Random springs in a harmonic square–octagon lattice: the zero-point energy

Atoms of mass 1 on the infinite square–octagon lattice (the 4.8.8 tiling, whose squares are joined by link bonds) have one displacement x each. A site has 2 square bonds and 1 link bond. A bond costs ½K(x_i − x_j)², with K = 4 (square) and 1 (link). Independently, with probability 1/2, each link bond has its stiffness multiplied by 9.
Bound the quantum ground-state energy per atom, e, with ħ = 1.

Bounds and ranges, including those in percent, are rounded outwards (lower ends down, upper ends up). Gaps and other percentages come from the printed bounds.

Let ξ = 1 or 9 be the factor on a link bond's stiffness, so that ξ_k = ⟨ξᵏ⟩ = 5, 41, 365, 3281. With D the force-constant matrix in mass-weighted coordinates, e = ½ tr √D per atom. This is 1.38024 to 1.38032 if every ξ = 1, and 1.92549 to 1.92559 if every ξ = 9. It is jointly concave in the ξ's and, as a trace norm, jointly convex in their square roots. By Jensen's inequality, the uniform crystal with ξ = 5 gives e ≤ 1.6984, and that with ξ = 4 = ⟨√ξ⟩² gives e ≥ 1.6316. Raising one ξ lowers D^(−1/2), and with it the slope of e in any other, so e is also concave in the probability. Two pure domains thus give e ≥ 1/2 × 1.38024 + 1/2 × 1.92549 ≥ 1.6528.

At most μ₀ = 1 mode per atom can have ω > 0. The moments μ_k = tr Dᵏ per atom are sums over closed walks on the springs. Staying on one has the weight K(1/m_i + 1/m_j), and stepping to another at the same atom ±K/m. Using one link bond j times brings a factor ξ_j:
μ₁ = 8 + ξ₁ = 13
μ₂ = 96 + 16ξ₁ + 2ξ₂ = 258
μ₃ = 1280 + 288ξ₁ + 48ξ₂ + 4ξ₃ = 6148
μ₄ = 18432 + 5120ξ₁ + 1024ξ₂ + 64ξ₁² + 128ξ₃ + 8ξ₄ = 160584

Now 2e sums ω over the modes, and μ_k sums ω²ᵏ. By Hölder's inequality, e ≤ ½√(μ₀μ₁) ≤ 1.8028 and e ≥ ½√(μ₁³/μ₂) ≥ 1.4590. Polynomials that are nonnegative for ω ≥ 0 and have no odd power beyond ω, summed over the modes, do better:
(ω − 2)²(ω − 5)²(ω² + 14ω + 59) = ω⁶ − 68ω⁴ + 2211ω² − 6860ω + 5900 ≥ 0, so 13720e ≤ 5900μ₀ + 2211μ₁ − 68μ₂ + μ₃, or e ≤ 1.6944.
ω(ω − 3)²(ω − 5)²(79ω³ + 1264ω² + 7201ω + 15360) = 79ω⁸ − 5597ω⁶ + 145549ω⁴ − 2066175ω² + 3456000ω ≥ 0, so 6912000e ≥ 2066175μ₁ − 145549μ₂ + 5597μ₃ − 79μ₄, or e ≥ 1.5961.

Such polynomials with n double roots need the moments up to μ_2n, and the best roots are Gauss nodes. The moments are exact, from an expansion in the fluctuations of ξ with the listed number of terms.
n | μ_2n/μ_(2n−1) | terms | e ≥ | e ≤ | gap/upper bound | seconds from n − 1 to n
2 | 26.1 | 19 | 1.604 | 1.689 | 5.0% | 0.002
3 | 28.1 | 55 | 1.628 | 1.669 | 2.5% | 0.002
4 | 28.9 | 144 | 1.6416 | 1.6624 | 1.3% | 0.002
5 | 29.4 | 359 | 1.6491 | 1.6602 | 0.67% | 0.003
6 | 29.8 | 870 | 1.6518 | 1.6593 | 0.45% | 0.004
8 | 30.3 | 4880 | 1.6548 | 1.6583 | 0.21% | 0.01
10 | 30.7 | 26374 | 1.65601 | 1.65789 | 0.11% | 0.1
12 | 31.0 | 138610 | 1.65660 | 1.65773 | 0.068% | 0.5
14 | 31.2 | 720138 | 1.65689 | 1.65764 | 0.045% | 5
16 | 31.4 | 3691311 | 1.65708 | 1.65759 | 0.031% | 27
In all, 1.65708 ≤ e ≤ 1.65759.

The random mixture lies 0.24% to 0.29% above two pure domains. At other probabilities, with n = 15:
probability | μ₁ | μ₂ | e ≥ | e ≤ | excess over domains
0.1 | 9.8 | 142.8 | 1.43587 | 1.43663 | 0.07% to 0.13%
0.25 | 11 | 186 | 1.51946 | 1.52019 | 0.18% to 0.24%
0.75 | 15 | 330 | 1.79225 | 1.79272 | 0.16% to 0.20%
0.9 | 16.2 | 373.2 | 1.87232 | 1.87272 | 0.06% to 0.10%